CH₃ torsion in 2-ethylthiophene: the A–E splitting

The CH₃ group of 2-ethylthiophene (SMILES CCc1cccs1), with the dihedral S–C–C–C near 70°, turns about its C–C bond. In cm⁻¹, on 2π-periodic functions,

H = −5.36 d²/dφ² + V, V = 1166(1 − cos 3φ)/2 + 7(1 − cos 6φ)/2.

V was fitted to MP2/def2-TZVP energies along a relaxed scan, and F = 5.36 comes from the reduced moment of inertia; the rounded numbers define H.

H mixes the waves exp(imφ) only within a class of m modulo 3. Let E_A and E_E be the lowest levels for m ≡ 0 and m ≡ 1, and bound δ = E_E − E_A. All claims are about this model, not about experiment.

Bounds, including derived ones, are rounded outwards (lower ones down, upper ones up). Widths, ratios and the difference of two Ritz values come from the printed numbers.

With c = cos 3φ, V = 590 − 583c − 7c² ≥ 0. The positive function exp(bc) has local energy Hψ/ψ = V + 48.24(bc − b²(1 − c²)). At b = 2.36 that is 321.3225 − 469.1536c + 261.6775c², least at c = 0.896, so by Barta's inequality both levels are at least 111.03.

In plane waves the diagonal is 5.36m² + 586.5, and m is coupled to m ± 3 by −291.5 and to m ± 6 by −1.75. For E_E keep the 5 waves m = −5, −2, 1, 4, 7, whose diagonal entries are 720.5, 607.94, 591.86, 672.26, 849.14. The lowest eigenvector of this block is about (0.276, 0.554, 0.628, 0.436, 0.179), and gives E_E ≤ 131.0.

Since V ≥ 0 and E_E ≤ 131, on the omitted waves H − E_E is at least the diagonal matrix 5.36m² − 131, which is 212.04 at m = −8, 405 at m = 10, 517.56 at m = −11 and 774.84 at m = 13, and larger beyond. Eliminating them (a Schur complement) therefore takes at most Σₘ H_am H_mb/(5.36m² − 131) from the block, as a matrix in a and b. The corners lose 291.5²/212.04 + 1.75²/517.56 = 400.74 at m = −5 and 291.5²/405 + 1.75²/774.84 = 209.81 at m = 7; the off-diagonal entries beside them lose 2.41 and 1.26, and the diagonal loses 0.0144 at m = −2 and 0.00756 at m = 4. With 49.5 subtracted from its diagonal, the lowered block has the positive pivots 270.3, 238.8, 181.9, 148.6, 1.8. So E_E ≥ 49.5.

Keeping more waves of least |m| in each class gives (fewer than 3 do not bound δ, and are left out):

waves | E_A | E_E | δ | width/final δ | time
3 | ≤ 196.9 | ≤ 201.1 | no bound | – | 3 ms
5 | [84.8, 129.0] | [49.5, 131.0] | [−80, 47] | 1.9×10⁷ | 20 ms
7 | [115.6, 117.9] | [114.8, 118.3] | [−3.1, 2.7] | 880000 | 30 ms
9 | [116.670, 116.753] | [116.64, 116.79] | [−0.12, 0.12] | 37000 | 50 ms
11 | [116.6984, 116.7004] | [116.6978, 116.7017] | [−0.0026, 0.0033] | 900 | 60 ms
13 | [116.698944, 116.698972] | [116.698942, 116.699005] | [−3.0×10⁻⁵, 6.1×10⁻⁵] | 14 | 90 ms
15 | [116.69894957, 116.69894982] | [116.69895606, 116.69895671] | [6.24×10⁻⁶, 7.14×10⁻⁶] | 0.14 | 100 ms
17 | [116.6989496118, 116.6989496134] | [116.6989561760, 116.6989561805] | [6.5626×10⁻⁶, 6.5687×10⁻⁶] | 0.00093 | 100 ms
19 | [116.698949612025, 116.698949612032] | [116.698956176648, 116.698956176670] | [6.564616×10⁻⁶, 6.564645×10⁻⁶] | 4.4×10⁻⁶ | 200 ms

With 3 waves the omitted floor, 192.96 at |m| = 6, is not above the rounded upper bound 196.9, so E_A has no Schur bound. Barta's bound misses E_A by 5.7, or 870000 times δ, and the Schur bound overtakes it with 7 waves. The two levels' brackets separate with 15 waves. The difference of two Ritz values is no bound: with 13 waves it is 3.3×10⁻⁵. For 2-ethylthiophene the splitting is 196.80 to 196.81 kHz, 1.22×10⁻⁶ of the free rotor's value 5.36 cm⁻¹.

Changing one thing at a time:

change | waves | E_A | δ | lower end/6.564616×10⁻⁶
CD₃ (F = 2.72) | 25 | [83.819, 83.820] | [1.940×10⁻⁹, 1.941×10⁻⁹] | 0.000296
CT₃ (F = 1.84) | 29 | [69.185, 69.186] | [4.468×10⁻¹², 4.469×10⁻¹²] | 6.81×10⁻⁷
cos 6φ term dropped | 19 | [115.48, 115.49] | [6.91778×10⁻⁶, 6.91780×10⁻⁶] | 1.05
coefficient 1166 lowered to 990 | 17 | [107.46, 107.47] | [2.703×10⁻⁵, 2.704×10⁻⁵] | 4.12
coefficient 1166 raised to 1300 | 19 | [123.27, 123.28] | [2.382×10⁻⁶, 2.383×10⁻⁶] | 0.363

Without the term in cos 6φ H is Mathieu's operator with q = 1166/48.24 ≈ 24.1708. The deep-well formula 289.44·√(2/π)·q^(3/4)·exp(−4√q) gives 7.250×10⁻⁶, which is 1.05 times the certified 6.91778×10⁻⁶.

Gaps and ratios use the printed bounds unless stated. Intermediate decimals and uncertified values are each rounded from full precision. The final splitting is the row with 19 waves.